Stability against breakup of a biexciton with hole masses 3 and 1 and electron masses 2 and 1

Four point charges move in continuous three-dimensional space, with H = Σ pᵢ²/2mᵢ + Σᵢ<ⱼ qᵢqⱼ/rᵢⱼ and ħ = 1. Particles 1 to 4 have charges +1, −1, +1, −1 and masses 3, 2, 1, 1. E is the bottom of the spectrum, at zero total momentum. Labels such as 12 name groups of particles. Is there a bound state, and by how much?

All bounds are rounded outwards (lower ones down, upper ones up). Percentages come from the printed numbers and, except the first trial function's, are rounded down.

By the HVZ theorem the continuum starts at the lowest breakup into two fragments. A trial energy proves binding only against lower bounds on those. A fragment with no attraction counts as 0, and a pair with attraction −g/r and ν = 1/mᵢ + 1/mⱼ has −g²/(2ν). Triples are bounded below by a verified local energy (Barta) or by their pairs. Upper bounds come from Gaussians or from their own breakups. Rounded outwards:
12: g = 1, ν = 5/6, energy −0.6
14: g = 1, ν = 4/3, energy −0.375
23: g = 1, ν = 1.5, energy [−0.333334, −0.333333]
34: g = 1, ν = 2, energy −0.25
123: [−0.600830, −0.600000], not shown to be below its pair 12
124: [−0.600845, −0.600000], not shown to be below its pair 12
134: [−0.375825, −0.375000], not shown to be below its pair 14
234: [−0.333953, −0.333333], not shown to be below its pair 23

The breakups are:
fragments | their charges | energy
12 + 34 | 0, 0 | −0.85
14 + 23 | 0, 0 | [−0.708334, −0.708333]
124 + 3 | −1, +1 | [−0.600845, −0.600000]
123 + 4 | +1, −1 | [−0.600830, −0.600000]
134 + 2 | +1, −1 | [−0.375825, −0.375000]
234 + 1 | −1, +1 | [−0.333953, −0.333333]
13 + 24 | +2, −2 | 0
The lowest is 12 + 34.

A first trial function is exp(−Σ aᵢⱼrᵢⱼ²), with a₁₂ = 0.41, a₁₄ = 0.0011, a₂₃ = 8.5×10⁻⁴, a₃₄ = 0.070 and the rest zero. Its kinetic energy is (3/2)Σaν ≈ (3/2)(0.41 × 5/6 + 0.0011 × 4/3 + 8.5×10⁻⁴ × 1.5 + 0.070 × 2) ≈ 0.727. Each ⟨1/r⟩ is √(8/(πΩ)), where Ω is the pair's resistance in a network of conductances aᵢⱼ: Ω₁₂ = 2.436, Ω₁₃ = 517.8, Ω₁₄ = 516.0, Ω₂₃ = 518.1, Ω₂₄ = 516.3, Ω₃₄ = 14.19. The potential energy is −1.022 + 0.07013 − 0.07025 − 0.07011 + 0.07023 − 0.4236 ≈ −1.446. The total, about −0.719, is 15% short of −0.850000.

Sums of such Gaussians, with every aᵢⱼ locally optimized as a random search adds terms, under a growing cap on their widths, give in ball arithmetic the upper bounds U. Margins are relative, and rounded down.
Gaussians | U | margin below −0.850000 | seconds
1 | −0.7181 | −15.6% | 0.1
3 | −0.8209 | −3.43% | 0.4
8 | −0.8458 | −0.495% | 1.2
20 | −0.849195 | −0.0948% | 2.6
60 | −0.849870 | −0.0153% | 5.4
200 | −0.849950 | −0.00589% | 16
With one Gaussian, this search didn't improve on the function above.

The best U stays 5.0×10⁻⁵ above the fragments' upper bound, with ⟨r₂₄⟩ = 110 in the last trial state. So no binding is found, though these bounds don't exclude it. A separate splitting of H into triples gives E ≥ −0.9191, so the binding energy is at most 0.0691.